Temple and Schur bounds for Fe₄ as a square with coupled diagonals

All 4 sites are Fe³⁺ (s = 5/2). H = Σ J Sᵢ·Sⱼ over 6 bonds (model values, cm⁻¹):
J = 60 on 1–3, 2–4
J = 12 on 3–4
J = 10 on 1–2, 1–4, 2–3
Bound E(S), the lowest energy of total spin S, and find the ground state's spin.

Bounds are rounded outwards (lower ones down, upper ones up), and the squared elements w and the terms of Schur's sum are rounded up. Errors and differences come from the printed numbers.

With S(…) summing spins, H is H₀ = 60 S₁·S₃ + 60 S₂·S₄ + 10 S(1,3)·S(2,4) plus V = 2 S₃·S₄. If S(1,3) and S(2,4) have spins a and b, H₀ has Kambe's levels ε = 25 a(a+1) + 25 b(b+1) + 5 S(S+1) − 1050. Also 2 S₃·S₄ ≥ −2×(5/2)×(5/2 + 1) = −17.5.

By Weyl, a sector's nth level is at least its nth ε − 17.5; ρ is this bound for n = 2. Its first Kambe state has ⟨H⟩ = η ≥ E, where each bond of V adds J × projection factors × the dot product of the groups it joins. V's squared elements w to other states follow from 6j symbols, and only nonzero ones are listed. Temple gives E ≥ η − Σw/(ρ − η) if η < ρ. The Schur complement gives E ≥ L if L < ρ and Σ w/(ε − 17.5 − L) ≤ η − L.

S = 0, 6 multiplets: (a, b) = (0, 0) at ε = −1050, (1, 1) at −950, (2, 2) at −750, (3, 3) at −450, …
  η = −1050 + 0 = −1050, and ρ = −967.5.
  To (1, 1) at −950: w = 2²×1225/48 < 102.1
  Temple: E ≥ −1050 − 102.1/82.5 ≥ −1051.24.
  Schur: L = −1051.22 works, as 102.1/83.72 ≤ 1.22 ≤ 1.22.

S = 1, 15 multiplets: (a, b) = (0, 1) at ε = −990, (1, 0) at −990, (1, 1) at −940, (1, 2) at −840, …
  η = −990 + 0 = −990. The lowest ε is degenerate, so Weyl's E ≥ −1007.5 stands.

Diagonalization certifies −1051.02295 ≤ E(0) ≤ −1051.02294. Errors from that upper end, relative to η − E ≈ −1050 + 1051.02294 = 1.02294, with Schur and Ritz keeping the lowest Kambe states exactly:
  Weyl: ≥ −1067.5 (1611%)
  Temple: ≥ −1051.24 (21%)
  1 state: ≥ −1051.22 (19%), ≤ −1050 (100%)
  2 states: ≥ −1051.02307 (0.013%), ≤ −1051.0206 (0.23%)
  3 states: ≥ −1051.02295 (<0.01%), ≤ −1051.02294 (<0.01%)

For other spins Weyl gives E(2) ≥ −937.5 from (1, 1), E(3) ≥ −807.5 from (1, 2), E(4) ≥ −667.5 from (2, 2), and no less for the rest. So S = 0 is lowest, by between −1007.5 + 1051.02294 = 43.52294 and −990 + 1051.02295 = 61.02295 cm⁻¹.